Free energy of the spin-½ XXZ model on the diamond lattice with two types of bond at T = 8

The infinite diamond lattice has sites A and B in each cell (x,y,z). With a bare letter meaning cell 0, the bonds of type 1 are the translates of A–B, A–B(−1,0,0) and A–B(0,−1,0); those of type 2 are the translates of A–B(0,0,−1). Each site has Pauli matrices X, Y, Z, and H is the sum of XᵢXⱼ + YᵢYⱼ + 3 ZᵢZⱼ over bonds of type 1 and −(1/2) XᵢXⱼ − (1/2) YᵢYⱼ − (3/2) ZᵢZⱼ over bonds of type 2. Bound f = −T ln tr e^(−H/T) per site.

Bounds are rounded outwards (lower ones down, upper ones up). Gaps and their scale Δ come from the printed numbers, and Δ is rounded up.

Cover the lattice with copies of a tile of N sites. The product of their Gibbs states gives Nf ≤ −T ln tr e^(−H_tile/T) + ⟨cut bonds⟩ (Gibbs–Bogoliubov).

The tile 1 = A, 2 = B has these levels, with Sᶻ = ΣZᵢ/2.
Sᶻ = 0: on ↑↓, ↓↑, [−3, 2; 2, −3] gives −5, −1
Sᶻ = ±1: 3
The trace is e^(5/8) + e^(1/8) + 2e^(−3/8) ≈ 4.376, and the cut bonds average zero, so f ≤ −5.9045.

The tile 1 = A, 2 = B, 3 = A(0,1,0), 4 = B(0,1,0), repeated by (1,0,0), (0,2,0) and (0,0,1), has these levels.
Sᶻ = 0: on ↑↑↓↓, ↑↓↑↓, ↑↓↓↑, ↓↑↑↓, ↓↑↓↑, ↓↓↑↑, [3, 2, 0, 0, 0, 0; 2, −9, 2, 2, 0, 0; 0, 2, −3, 0, 2, 0; 0, 2, 0, −3, 2, 0; 0, 0, 2, 2, −9, 2; 0, 0, 0, 0, 2, 3] gives −11.226, −3 − 2√10, −3, −1.178, −3 + 2√10, 3.404
Sᶻ = ±1: on ↑↑↑↓, ↑↑↓↑, ↑↓↑↑, ↓↑↑↑, [3, 2, 0, 0; 2, −3, 2, 0; 0, 2, −3, 2; 0, 0, 2, 3] gives −1 − 2√5, 1 − 2√2, −1 + 2√5, 1 + 2√2
Sᶻ = ±2: 9
With them unrounded, the trace is e^(1.40) + e^(1.17) + 2e^(0.68) + e^(3/8) + 2e^(0.23) + … ≈ 20.865, so f ≤ −6.0761.

The tile 1 = B(−1,0,0), 2 = A, 3 = B, 4 = A(−1,1,0), 5 = B(−1,1,0), 6 = A(0,1,0), repeated by (3,0,0), (1,1,0) and (0,0,1), has these levels.
Sᶻ = 0: −20.381, −19.404, −10, −1 − √57 (×2), −8.134, −8 (×2), 1 − √33 (×2), −4 (×2), −2, −1.591, 6.515, −1 + √57 (×2), 1 + √33 (×2), 6.996
Sᶻ = ±1: −12.116, −8.965 (×2), −4√3 (×2), −6, −3.377 (×2), −1.330, 6, 6.342 (×2), 4√3 (×2), 7.446
Sᶻ = ±2: on ↑↑↑↑↑↓, ↑↑↑↑↓↑, ↑↑↑↓↑↑, ↑↑↓↑↑↑, ↑↓↑↑↑↑, ↓↑↑↑↑↑, [6, 2, 0, 2, 0, 0; 2, 6, 2, 0, 0, 0; 0, 2, 6, 0, 0, 2; 2, 0, 0, 6, 2, 0; 0, 0, 0, 2, 6, 2; 0, 0, 2, 0, 2, 6] gives 2, 4 (×2), 8 (×2), 10
Sᶻ = ±3: 18
With them unrounded, the trace is e^(2.55) + e^(2.43) + 2e^(1.51) + e^(5/4) + 4e^(1.12) + … ≈ 108.66, so f ≤ −6.2509.

These are the bounds from the tiles found to keep the most squared coupling, with times that leave out that search.
N | bonds kept | f ≤ | time
2 | 1 of 4 | −5.9045 | <0.01 s
4 | 3 of 8 | −6.0761 | <0.01 s
6 | 6 of 12 | −6.2509 | <0.01 s
10 | 11 of 20 | −6.3175 | 0.06 s

Now order the sites by z, then y, then x, then letter. Give each a shield, a few earlier sites, and let h be its bonds to earlier sites. By strong subadditivity, f is at least the mean over sites of ⟨h⟩ − T[S(site and shield) − S(shield)]. Each term alone is at least −T ln λmax(R), where R is e^(−h/T) traced over the site.
A has the earlier neighbours B(−1,0,0), B(0,−1,0), B(0,0,−1), and R has eigenvalues 2.042 (×2), 2.205 (×2), 2.432 (×2), 3.068 (×2). Its shield then grows by B(1,−1,0), B(0,1,−1).
B has the earlier neighbour A, and R = 2.188. Its shield then grows by B(1,−1,0), B(0,1,−1), B(1,0,−1), B(−1,0,0).
So −4 ln(3.068 × 2.188) gives f ≥ −7.62. The Markov entropy decomposition instead minimizes that mean over density matrices that agree wherever their images under H's symmetries overlap, with shields grown to k sites. Its gap to the best tiling's f ≤ −6.3175 is given relative to Δ = 1.27, the most that the best lower bound lets f lie below −T ln 2.
k | unknown averages | f ≥ | gap/Δ | time
1 | 16 | −7.3063 | 78% | 0.2 s
2 | 18 | −7.1036 | 62% | 0.1 s
3 | 33 | −7.0103 | 55% | 0.2 s
4 | 122 | −6.8406 | 41% | 0.3 s
5 | 504 | −6.8076 | 39% | 2 s

These are some uncertified averages in the density matrices that attain those bounds, with a dash where none of them holds the sites.
average | k = 1 | k = 2 | k = 5
⟨XX⟩ on A, B | −0.120 | −0.114 | −0.133
⟨ZZ⟩ on A, B | −0.568 | −0.533 | −0.468
⟨XX⟩ on A, B(0,0,−1) | 0.020 | 0.026 | 0.035
⟨ZZ⟩ on A, B(0,0,−1) | 0.564 | 0.566 | 0.335
⟨ZZ⟩ on B(−1,0,0), B(0,−1,0) | 0.904 | 0.509 | 0.320
⟨ZZ⟩ on B(−1,0,0), B(0,0,−1) | −0.945 | −0.750 | −0.295
⟨ZZ⟩ on A, B(1,−1,0) | – | −0.936 | −0.415

With translations as the only lattice symmetry, k = 4 gives −6.8703. For comparison, the high-temperature series −T ln 2 − (143/16)T⁻¹ − (69/16)T⁻² + (13187/384)T⁻³ is no bound. It is set beside the bounds on f here.
T | k = 4 ≥ | tiles ≤ | series
32 | −22.468 | −22.372 | −22.463
16 | −11.683 | −11.476 | −11.657
8 | −6.841 | −6.317 | −6.663
4 | −5.563 | −4.242 | −4.740
2 | −5.571 | −3.750 | −2.641